Casimir inequalities for the spin-½ Heisenberg bond-alternating diamond chain

Each cell n ∈ ℤ has spins aₙ, bₙ and cₙ of length ½ (ħ = 1), and

H = Σₙ [2 (aₙ·bₙ + aₙ·cₙ) + bₙ·aₙ₊₁ + cₙ·aₙ₊₁ + 4 bₙ·cₙ].

Bound the ground-state energy per cell, e, in exact rationals by adding angular momenta.

Averaged over n, let x = ⟨aₙ·bₙ + aₙ·cₙ⟩/2, y = ⟨bₙ·aₙ₊₁ + cₙ·aₙ₊₁⟩/2 and z = ⟨bₙ·cₙ⟩, so that e = 4x + 2y + 4z. A block here is two groups of spins, with one coupling inside each and one between them. The pairs in a group of total length A add up to [A(A + 1) − Σs(s + 1)]/2, and groups of lengths A ≥ B have a scalar product in [−B(A + 1), AB]. A block's lowest level, averaged over its images under the lattice's symmetries, is a linear inequality on the means, and a linear program combines these.

Single bonds give x ≥ −3/4, y ≥ −3/4 and z ≥ −3/4, so e ≥ −3 − 3/2 − 3 = −15/2 = −7.5.

Blocks of three spins:
- (a₁ + b₁ + c₁)² ≥ 3/4 (spin ½ or more) puts its three pairs' sum at or above (3/4 − 3×3/4)/2, so 2x + z ≥ −3/4 (the last optimum had −9/4).
- (b₁ + c₁ + a₂)² ≥ 3/4 (spin ½ or more) puts its three pairs' sum at or above (3/4 − 3×3/4)/2, so 2y + z ≥ −3/4 (was −9/4).
Then e = 2(2x + z) + (2y + z) + z ≥ −3/2 − 3/4 − 3/4 = −3. An optimal point is x = 0, y = 0, z = −3/4.

From above, take products of blocks in which two groups at full length are coupled to their least total spin. The projection theorem gives the moments, and a bond between blocks has their product. Periods of 1, 2 and 3 cells were searched.
- Single spins, repeated every cell: point a₁, c₁ up and b₁ down. Then x = (−1/4 + 1/4)/2 = 0, y = (1/4 − 1/4)/2 = 0 and z = −1/4, so e ≤ −1.
- Pairs, repeated every cell: couple b₁ with c₁ to a singlet, so that ⟨b₁·c₁⟩ = −3/4; point a₁ up. Then x = 0, y = 0 and z = −3/4, so e ≤ −3.

The bounds meet: e = −3 exactly, and the last trial state is a ground state. Every ground state has z = −3/4, 2x + z = −3/4 and 2y + z = −3/4.

With coupling J on the z bonds, e = 4x + 2y + Jz. Other blocks then matter too:
- a₂·(b₁ + c₁ + b₂ + c₂) ≥ −½×(2 + 1), so x + y ≥ −3/4.
- a₂·(c₁ + b₂ + c₂) ≥ −½×(3/2 + 1), so 2x + y ≥ −5/4.

J | optimal x, y, z | e ≥
0 to 1 | −1/2, −1/4, 1/4 | −5/2 + (1/4)J
1 to 3 | −3/8, −3/8, 0 | −9/4
3 to 8 | 0, 0, −3/4 | −(3/4)J

The trial state that gave −3 now has energy −(3/4)J, so it is a ground state for 3 ≤ J ≤ 8.